Replacing the long-range repulsion in 1,4-dihydro-1,4-azaborine by a short-range lower bound

The molecule is C₄H₆BN, with the SMILES B1C=CNC=C1. Its six heavy atoms, numbered in that order, have one π orbital each, and the six bonds are 1–2–3–4–5–6 and 1–6. The Hamiltonian is H = −t Σ hᵢⱼ + Σ εᵢnᵢ + U Σ nᵢ↑nᵢ↓ + Σ Vᵢⱼ(nᵢ − zᵢ)(nⱼ − zⱼ), where hᵢⱼ = Σσ (c†ᵢσ cⱼσ + h.c.) hops along a bond. Here t = 2.4 eV and U = 11.13 eV. The site energy εᵢ is 9 eV on boron 1, −10 eV on nitrogen 4, and 0 elsewhere. The core charge zᵢ is 0 on atom 1, 2 on atom 4, and 1 elsewhere. The geometry is idealized as flat, with bonds of 1.4 Å and regular rings. The last sum has each pair of atoms once. At r Å apart, Vᵢⱼ is the Mataga–Nishimoto form U/(1 + Ur/14.4) rounded to 0.01 eV, which at the shortest distances gives 5.35 eV at 1.40 Å, 3.87 eV at 2.425 Å and 3.52 eV at 2.80 Å.

E₀ is the lowest energy of this finite Pariser–Parr–Pople model with six π electrons. How much of the repulsion can a short-range model keep, while staying below it as an operator?

Bounds are rounded outwards (lower ones down, upper ones up), and the uniform repulsion W is rounded down. Errors come from the printed numbers.

Up to one-body terms the repulsion is ½Σᵢⱼ Vᵢⱼnᵢnⱼ, with Vᵢᵢ = U. Its rows for inequivalent atoms are:
atom 1: 11.13, 5.35, 3.87, 3.52, 3.87, 5.35
atom 2: 5.35, 11.13, 5.35, 3.87, 3.52, 3.87
atom 3: 3.87, 5.35, 11.13, 5.35, 3.87, 3.52
atom 4: 3.52, 3.87, 5.35, 11.13, 5.35, 3.87

Put xᵢ = nᵢ − ρᵢ, with ρ = (0.48, 0.98, 0.99, 1.58, 0.99, 0.98) rounded from the symmetry-averaged density of H's numerical ground state, so that Σxᵢ = 0; all eigenvalues below are on such neutral vectors. If V − W is positive semidefinite on them, dropping ½x·(V − W)x can only lower the energy. This is Onsager's argument, and it leaves the repulsion W and a one-body potential. The simpler model's ground state, tried in the full H, also gives an upper bound. A uniform on-site W can be as large as V's least eigenvalue, 4.650 eV, whose charge pattern is (0.41, −0.41, 0.41, −0.41, 0.41, −0.41). With W = 4.65 eV, the dropped term's mean in H's numerical ground state is spread over V's eigenvectors as follows.

eigenvalue v | ⟨x²⟩ along it | ½(v − 4.65)⟨x²⟩
4.650 | 0.6173 | 0.000
5.430 (2 modes together) | 0.9362 | 0.365
9.090 (2 modes together) | 0.4358 | 0.967

A small semidefinite program then chooses, for each of two ranges, a W that is positive semidefinite on neutral vectors and makes that mean nearly least, and V − W ⪰ 0 is checked exactly after rounding. The table has one entry of each symmetry class where some W isn't 0.

atom or pair | V | W on-site | W up to one bond
1 | 11.13 | 6.27 | 7.25
2 | 11.13 | 3.03 | 7.25
3 | 11.13 | 6.46 | 7.25
4 | 11.13 | 2.57 | 7.25
1–2 | 5.35 | 0 | 1.82
2–3 | 5.35 | 0 | 1.83
3–4 | 5.35 | 0 | 1.84

Each interacting model's energy is certified by Cholesky factorization in every spin sector, in about 0.03 s. The best determinant found gives −18.100 eV, which is 1.165 eV above the last row's upper bound. Errors are measured from that bound, as shares of this correlation energy.

W | largest eigenvalue of V − W | dropped term's mean in H's state | Σ⟨nᵢ↑nᵢ↓⟩ in the simpler model | E₀ ≥ | E₀ ≤ | lower bound's error
none (Hartree) | 9.09 | 5.958 | 1.54 | −26.629 | −17.382 | 632%
uniform on-site | 4.44 | 1.332 | 1.32 | −20.701 | −19.144 | 123%
on-site | 5.31 | 1.323 | 1.32 | −20.743 | −19.072 | 127%
up to one bond | 1.06 | 0.334 | 1.31 | −19.615 | −19.250 | 30%
all of V | 0.00 | 0.000 | 1.29 | −19.266 | −19.265 | –

Cutting V off in the fluctuations x, while keeping the one-body potential, isn't safe. Taking U alone or U and the bonds' Vᵢⱼ as W leaves least eigenvalues of −6.48 and −7.39 eV in V − W, and gives energies of about −15.108 and −19.287 eV, the first of which is above E₀.